Mean-field theory and entanglement in the XY model in a field on a triangle with a tail

Each site has a spin ½ with Pauli matrices X, Y, Z, and a string is a product of these. Is the lowest energy of a product of single-site states also a lower bound on the lowest eigenvalue E₀?
  (a) H = X₁X₂ − X₁X₃ − X₂X₃ + X₃X₄ + Y₁Y₂ + Y₁Y₃ + Y₂Y₃ + Y₃Y₄ − 2Z₁ − 2Z₂ − 3Z₃ − 3Z₄
  (b) H = X₁X₂ + 3X₁X₃ + 3X₂X₃ + X₃X₄ − Y₁Y₂ − 2Y₁Y₃ − 2Y₂Y₃ − Y₃Y₄ − Z₁ − Z₂ − Z₃ − Z₄

Bounds are rounded outwards (lower ones down, upper ones up). Percentages come from the rounded numbers as printed.

(a) Such a product, with Bloch vectors (xᵢ, yᵢ, zᵢ), has the energy E = x₁x₂ − x₁x₃ − x₂x₃ + x₃x₄ + y₁y₂ + y₁y₃ + y₂y₃ + y₃y₄ − 2z₁ − 2z₂ − 3z₃ − 3z₄. Each vector has length at most 1, so with one Lagrange multiplier for each site,
  L = 2(x₁² + y₁² + z₁²) + 2(x₂² + y₂² + z₂²) + 3(x₃² + y₃² + z₃²) + 3(x₄² + y₄² + z₄²) ≤ 10,
and completing the squares gives
  2E + L + 10 = 2(z₁ − 1)² + 2(z₂ − 1)² + 3(z₃ − 1)² + 3(z₄ − 1)² + (1/3)(x₃ + 3x₄)² + (1/3)(y₃ + 3y₄)² + (1/2)(2x₁ + x₂ − x₃)² + (1/6)(3x₂ − x₃)² + 2x₃² + (1/2)(2y₁ + y₂ + y₃)² + (1/6)(3y₂ + y₃)² + 2y₃².
So every product of single-site states, and every mixture of them, has E ≥ −(10 + 10)/2 = −10.

Now allow entanglement, and take these blocks side by side (unnormalized, with Z = 1 on ↑):
  6|↑↑↑⟩ + |↑↓↓⟩ + |↓↑↓⟩ on sites 1, 2 and 3, with ⟨Z₁⟩ = ⟨Z₂⟩ = 18/19, ⟨X₃⟩ = ⟨Y₃⟩ = 0, ⟨Z₃⟩ = 17/19, ⟨X₁X₂⟩ = ⟨Y₁Y₂⟩ = 1/19, ⟨X₁X₃⟩ = ⟨X₂X₃⟩ = 6/19, ⟨Y₁Y₃⟩ = ⟨Y₂Y₃⟩ = −6/19
  |↑⟩ on site 4, with ⟨X₄⟩ = ⟨Y₄⟩ = 0, ⟨Z₄⟩ = 1
A term's mean is the product of its parts' means in the blocks. This gives ⟨H⟩ = 1/19 − 6/19 − 6/19 + 1/19 − 6/19 − 6/19 − 2·(18/19) − 2·(18/19) − 3·(17/19) − 3 = −202/19 ≤ −10.6315. That is 6.3% deeper than the bound on products. So mean-field theory gives no lower bound, and every ground state is entangled.

On any set of mutually anticommuting strings P, Σ⟨P⟩² ≤ 1, because the operator Σ⟨P⟩P has the mean Σ⟨P⟩² and squares to that same number. These inequalities can be added with weights. The weighted sets
  2 × {X₁X₃, Y₁Y₂, Z₁}
  1 × {X₂X₃, Y₁Y₂, Z₂}
  1 × {X₁X₂, Y₁Y₃, Z₁}
  2 × {X₂X₃, Y₁Y₃, Z₃}
  2 × {X₁X₂, Y₂Y₃, Z₂}
  1 × {X₃X₄, Y₂Y₃, Z₃}
  2 × {X₃X₄, Z₄}
  1 × {X₁X₃, Y₃Y₄, Z₃}
  2 × {Y₃Y₄, Z₄}
add up to 3⟨X₁X₂⟩² + 3⟨X₁X₃⟩² + 3⟨X₂X₃⟩² + 3⟨X₃X₄⟩² + 3⟨Y₁Y₂⟩² + 3⟨Y₁Y₃⟩² + 3⟨Y₂Y₃⟩² + 3⟨Y₃Y₄⟩² + 3⟨Z₁⟩² + 3⟨Z₂⟩² + 4⟨Z₃⟩² + 4⟨Z₄⟩² ≤ 14. By Cauchy–Schwarz, with each squared coupling divided by its coefficient in that sum,
  ⟨H⟩² ≤ 14·(1/3 + 1/3 + 1/3 + 1/3 + 1/3 + 1/3 + 1/3 + 1/3 + 4/3 + 4/3 + 9/4 + 9/4) = 413/3,
so all states have ⟨H⟩ ≥ −11.7332.

Hence −11.7332 ≤ E₀ ≤ −10.6315, a gap of 10% of the trial energy's depth below the spectrum's mean (at 0). Numerically (uncertified) E₀ ≈ −10.6492, so the lower bound has 98% of the slack.

(b) Here E = x₁x₂ + 3x₁x₃ + 3x₂x₃ + x₃x₄ − y₁y₂ − 2y₁y₃ − 2y₂y₃ − y₃y₄ − z₁ − z₂ − z₃ − z₄. With
  L = 3(x₁² + y₁² + z₁²) + 3(x₂² + y₂² + z₂²) + 6(x₃² + y₃² + z₃²) + 2(x₄² + y₄² + z₄²) ≤ 14,
we have
  2E + L + 4/3 = (1/2)(x₃ + 2x₄)² + (1/2)(−y₃ + 2y₄)² + (1/2)(2z₄ − 1)² + (1/3)(3z₁ − 1)² + (1/3)(3z₂ − 1)² + (1/6)(6z₃ − 1)² + (1/3)(3x₁ + x₂ + 3x₃)² + (1/6)(4x₂ + 3x₃)² + x₃² + (1/3)(3y₁ − y₂ − 2y₃)² + (8/3)(y₂ − y₃)² + (3/2)y₃².
So every product of single-site states has E ≥ −(14 + 4/3)/2 = −23/3 ≥ −7.6667.

Now allow entanglement, and start from the state with Z₁ = Y₂Y₃ = Z₄ = 1, X₂X₃ = −1. With c = cos θ and s = sin θ, U = exp(iθG/2) has U†PU = cP + i·sPG if P anticommutes with G. Apply U in turn for
  G = X₁Y₃, c₁ = 4/5, s₁ = 3/5
  G = X₂Y₃, c₂ = 4/5, s₂ = −3/5
  G = X₃Y₄, c₃ = 24/25, s₃ = 7/25
  G = X₁Z₂Y₃, c₄ = 24/25, s₄ = 7/25
Only products of the fixed strings have nonzero means in the starting state, so ⟨X₁X₂⟩ = c₂c₃s₄ = 672/3125, ⟨X₁X₃⟩ = s₁s₂c₄ − c₁c₃s₄ = −1752/3125, ⟨X₂X₃⟩ = −c₁c₂ = −16/25, ⟨X₃X₄⟩ = −s₃c₄ = −168/625, ⟨Y₁Y₂⟩ = s₁c₂ = 12/25, ⟨Y₁Y₃⟩ = s₁c₃c₄ − c₁s₂s₄ = 2148/3125, ⟨Y₂Y₃⟩ = c₂c₃c₄ = 2304/3125, ⟨Y₃Y₄⟩ = −c₁s₂s₃ = 84/625, ⟨Z₁⟩ = c₁c₄ + s₁s₂c₃s₄ = 10488/15625, ⟨Z₂⟩ = −s₂ = 3/5, ⟨Z₃⟩ = −c₁s₂c₃c₄ − s₁s₄ = 4287/15625, ⟨Z₄⟩ = c₃ = 24/25. This gives ⟨H⟩ = 672/3125 + 3·(−1752/3125) + 3·(−16/25) − 168/625 − 12/25 − 2·(2148/3125) − 2·(2304/3125) − 84/625 − 10488/15625 − 3/5 − 4287/15625 − 24/25 ≤ −9.6249. That is 26% deeper than the bound on products, so the ground state is entangled.

The weighted sets
  3 × {X₁X₃, Y₁Y₂, Z₁}
  5 × {X₂X₃, Y₁Y₃, Z₃}
  3 × {X₁X₂, Y₂Y₃, Z₂}
  2 × {X₁X₃, Y₂Y₃, Z₃}
  2 × {X₃X₄, Z₄}
  1 × {X₁X₃, Y₃Y₄, Z₃}
  1 × {X₂X₃, Y₃Y₄, Z₃}
add up to 3⟨X₁X₂⟩² + 6⟨X₁X₃⟩² + 6⟨X₂X₃⟩² + 2⟨X₃X₄⟩² + 3⟨Y₁Y₂⟩² + 5⟨Y₁Y₃⟩² + 5⟨Y₂Y₃⟩² + 2⟨Y₃Y₄⟩² + 3⟨Z₁⟩² + 3⟨Z₂⟩² + 9⟨Z₃⟩² + 2⟨Z₄⟩² ≤ 17. By Cauchy–Schwarz,
  ⟨H⟩² ≤ 17·(1/3 + 9/6 + 9/6 + 1/2 + 1/3 + 4/5 + 4/5 + 1/2 + 1/3 + 1/3 + 1/9 + 1/2) = 11543/90,
so all states have ⟨H⟩ ≥ −11.3250.

Hence −11.3250 ≤ E₀ ≤ −9.6249, a gap of 18% of the trial energy's depth below the spectrum's mean (at 0). Numerically E₀ ≈ −9.6972, so the lower bound has 96% of the slack.